Weighted clusters for the spin-1/2 XXZ model on the bilayer triakis triangular lattice, J = (1, 1, 1, 1), Δ = 3

Spins 1/2 sit on the infinite bilayer triakis triangular lattice. Its 2D cell has six sites (A1, A2, B1 to B4), and A1(1,0) is A1 shifted by (1,0) cells. Each cell's 21 bonds form four symmetry classes:
class 1, J₁ = 1: A1–A1(1,0), A1–A1(0,1), A1–A1(1,−1), A2–A2(1,0), A2–A2(0,1), A2–A2(1,−1) (in a layer, making separate nets)
class 2, J₂ = 1: A1–B1, A1–B1(0,−1), A1–B1(1,−1), A1–B3, A1–B3(−1,0), A1–B3(0,−1), A2–B2, A2–B2(0,−1), A2–B2(1,−1), A2–B4, A2–B4(−1,0), A2–B4(0,−1) (in a layer, making separate nets)
class 3, J₃ = 1: A1–A2 (rungs, making dimers)
class 4, J₄ = 1: B1–B2, B3–B4 (rungs, making dimers)
H = Σ J (SˣᵢSˣⱼ + SʸᵢSʸⱼ + Δ SᶻᵢSᶻⱼ) counts each bond once, with Δ = 3 and ħ = 1. Bound the ground-state energy per site, e.

Bounds are rounded outwards (lower ones down, upper ones up). Unless stated otherwise, gaps and percentages come from the printed numbers.

Let t₁, t₂, t₃, t₄ be the means of ⟨SˣSˣ + SʸSʸ⟩ over each class and z₁, z₂, z₃, z₄ those of ⟨SᶻSᶻ⟩ over each class. Then e = t₁ + 2t₂ + (1/6)t₃ + (1/3)t₄ + 3z₁ + 6z₂ + 0.5 z₃ + z₄. One bond splits by its total Sᶻ, with levels −1.25, −0.25, 0.75. Term by term, e ≥ −(7/2) × 1.25 = −4.3750.

Any state bounds e from above. These repeat a unit along the given cell vectors, perhaps with commuting or disjoint gates on top, so that interval arithmetic can evaluate them on the infinite lattice.
optimized unit | repeated by | e ≤
18 unentangled spins | (1,1) (1,−2) | −1.1280
six spins with 21 commuting gates exp(−iθSᶻSᶻ), one a bond, in local axes | (1,0) (0,1) | −1.2333
one 16-site and one 2-site cluster | (1,1) (1,−2) | −1.2160
one 16-site and one 2-site cluster joined by two 4-site gates | (1,1) (1,−2) | −1.2294

For Anderson's cluster bound, spread one cell's total couplings, 6 for t₁, 12 for t₂, 1 for t₃, 2 for t₄, 18 for z₁, 36 for z₂, 3 for z₃ and 6 for z₄, over the matching terms in a cluster, to make an operator W. Averaged over its symmetry copies, ⟨W⟩ = 6e in the ground state, so e ≥ λ/6 for its lowest eigenvalue λ. The weights can be tuned, and other terms added with weights that cancel over equivalent places, since neither changes that average. These are five of 32 clusters tried with tuned weights, each the best trade-off of bound and simplicity in its size range, except IV, picked as a weaker contrast:
I, a class-2 bond with five of its 13 neighbours: A1, B1, A2, B2, B3(0,−1), A1(0,1), A1(−1,1)
II, a class-3 bond with seven of its 24 neighbours: A1, A2, A1(−1,0), B1(0,−1), B3(−1,0), A1(0,−1), A1(−1,1), B2(0,−1), B4(−1,0)
III, B1 with its four neighbours and seven further sites: B1, A1, B2, A1(0,1), A1(−1,1), A2, A2(0,1), A2(−1,1), B3(−1,1), A1(−1,2), B3, B3(−1,0)
IV, a class-1 triangle with six of its 25 neighbours and three further sites: A1, A1(1,0), A1(0,1), B1, B1(1,0), B1(1,−1), A2, A2(1,0), A2(0,1), B2, B2(1,0), B2(1,−1)
V, B1 with its four neighbours and nine further sites: B1, B2, A1, A1(0,1), A1(−1,1), A2, A2(0,1), A2(−1,1), B3, B3(−1,0), B3(−1,1), A1(1,0), A1(−1,0), A1(−1,2)

The table has certified lower bounds on e, with the number of free weights in brackets. The gap is from a row's best bound to the best trial state's energy, relative to that energy's magnitude, 1.2333.
cluster | sites | bonds by class | equal weights | tuned weights | added pair terms | added four-site terms | gap | seconds
I | 7 | 3+5+1+1 | −1.8488 | −1.4334 (8) | −1.4264 (14) | −1.4245 (39) | 16% | 0.4
II | 9 | 5+8+1+2 | −1.7263 | −1.3771 (10) | −1.3738 (20) | not run | 11% | 0.5
III | 12 | 8+13+3+1 | −1.5441 | −1.3414 (24) | −1.3371 (56) | not run | 8.4% | 5
IV | 12 | 6+12+3+3 | −1.5165 | none free | none free | none free | 23% | 0.4
V | 14 | 12+15+3+1 | −1.4182 | −1.3295 (10) | −1.3256 (20) | not run | 7.5% | 9
On V, tuned weights close 48% of the gap from −1.4182 and added pair terms 2.1%. The 9 sites of II beat the 12 of IV by 0.1427.

Number the sites of II from 1 to 9. Each row's terms share its weight evenly.
for | terms | equal weight | mean in a ground state of that W | tuned weight
t₁ | 1–3 | 1.2 | 0.041 | 2.1
t₁ | 1–6, 1–7 | 2.4 | −0.091 | 2.6
t₁ | 3–6, 3–7 | 2.4 | −0.119 | 1.3
t₂ | 1–4, 1–5 | 3 | −0.101 | 4.4
t₂ | 2–8, 2–9 | 3 | −0.144 | 0.9
t₂ | 3–4, 3–5 | 3 | −0.110 | 3.6
t₂ | 4–6, 5–7 | 3 | 0.021 | 3.1
t₃ | 1–2 | 1 | −0.054 | 1
t₄ | 4–8, 5–9 | 2 | −0.126 | 2
z₁ | 1–3 | 3.6 | 0.206 | 6.6
z₁ | 1–6, 1–7 | 7.2 | −0.224 | 7.3
z₁ | 3–6, 3–7 | 7.2 | −0.225 | 4.1
z₂ | 1–4, 1–5 | 9 | −0.222 | 14.3
z₂ | 2–8, 2–9 | 9 | −0.231 | 0.4
z₂ | 3–4, 3–5 | 9 | −0.216 | 10.7
z₂ | 4–6, 5–7 | 9 | 0.215 | 10.6
z₃ | 1–2 | 3 | −0.212 | 3
z₄ | 4–8, 5–9 | 6 | −0.229 | 6
Equal weights let z₂ be −0.231 on 2–8 but 0.215 on the equivalent 4–6. Tuning gives these two terms the weights 0.20 and 5.3, and both means become −0.113 in a mixture of the tuned W's lowest states. For total Sᶻ = 1/2, 3/2, 5/2, 7/2, 9/2, W's lowest levels are −8.2655, −8.2473, −6.4110, −0.4263, 15.7500. With these rounded weights, interval Cholesky factorization proves W ≥ −8.2655, so e ≥ −1.3776. The table's −1.3771 comes from a separate certificate, with the weights tuned to seven decimals.

That optimum still tells apart operators that the lattice makes equivalent. Added terms equalize the sets (a), (b) and (c) in turn, each the best of up to four tried, using seven of the ten further free weights.
set | added terms | mean just before its turn | weight
(a) | Sᶻ₁Sᶻ₈, Sᶻ₁Sᶻ₉ | 0.091 | −1.27
(a) | Sᶻ₂Sᶻ₄, Sᶻ₂Sᶻ₅ | 0.101 | 0.052
(a) | Sᶻ₃Sᶻ₈, Sᶻ₃Sᶻ₉ | 0.102 | 0.623
(a) | Sᶻ₆Sᶻ₈, Sᶻ₇Sᶻ₉ | 0.099 | 0.595
(b) | SˣSˣ + SʸSʸ on 4–5 | 0.039 | −0.145
(b) | SˣSˣ + SʸSʸ on 8–9 | 0.081 | 0.145
(c) | SˣSˣ + SʸSʸ on 1–8, 1–9 | 0.037 | 0.212
(c) | SˣSˣ + SʸSʸ on 2–4, 2–5 | 0.035 | 0.274
(c) | SˣSˣ + SʸSʸ on 3–8, 3–9 | 0.025 | −0.317
(c) | SˣSˣ + SʸSʸ on 6–8, 7–9 | 0.025 | −0.169
The 18 earlier weights are now 2.016, 2.745, 1.239, 4.761, 1.098, 3.195, 2.946, 1, 2, 6.749, 6.987, 4.264, 13.873, −0.66, 11.602, 11.185, 3, 6. With this rounding, W ≥ −8.2491, so e ≥ −1.3749, a gain of 0.0027. With unrounded weights, the three steps bring 44%, 37% and 18% of the gain (99% in all, owing to rounding). The table's −1.3738 comes from a separate certificate, with all 20 free weights tuned to seven decimals.

The best lower bound is the table's entry for V with added pair terms, whose certificate isn't printed. So −1.3256 ≤ e ≤ −1.2333, which is 0.1053 to 0.1976 below the unentangled state's −1.1280.
uncertified mean | optimum of cluster V | best trial state | difference × coefficient in e
t₁ | −0.0260 | 0.0082 | 0.0342
t₂ | −0.1090 | −0.0672 | 0.0836
t₃ | −0.1847 | −0.1695 | 0.0025
t₄ | −0.1747 | −0.0567 | 0.0393
z₁ | 0.0204 | 0.1916 | 0.5136
z₂ | −0.1242 | −0.2150 | −0.5448
z₃ | −0.1975 | −0.2202 | −0.0114
z₄ | −0.2099 | −0.2346 | −0.0247
The last column adds up to 0.0923, which is cluster V's gap.

Retuning cluster III, without added terms, at other values of Δ gives these bounds, beside some of its uncertified means:
Δ | e ≥ | z₁ | z₂ | z₃ | z₄
0 | −0.5344 | −0.02 | −0.05 | −0.09 | −0.10
1 | −0.7450 | −0.02 | −0.08 | −0.13 | −0.15
2 | −1.0222 | −0.01 | −0.10 | −0.17 | −0.19
4 | −1.6832 | 0.02 | −0.13 | −0.21 | −0.23
5 | −2.0363 | 0.03 | −0.14 | −0.22 | −0.24
7 | −2.7586 | 0.04 | −0.14 | −0.23 | −0.24
Used as a trial state at another Δ, the original ground state has energy e + (z₁ + 2z₂ + (1/6)z₃ + (1/3)z₄)(Δ − 3), which can't be below that row's bound. Since e ≤ −1.2333, Δ = 7 gives z₁ + 2z₂ + (1/6)z₃ + (1/3)z₄ ≥ (−2.7586 + 1.2333)/4 ≥ −0.382 and Δ = 1 gives z₁ + 2z₂ + (1/6)z₃ + (1/3)z₄ ≤ (−0.7450 + 1.2333)/(−2) ≤ −0.244.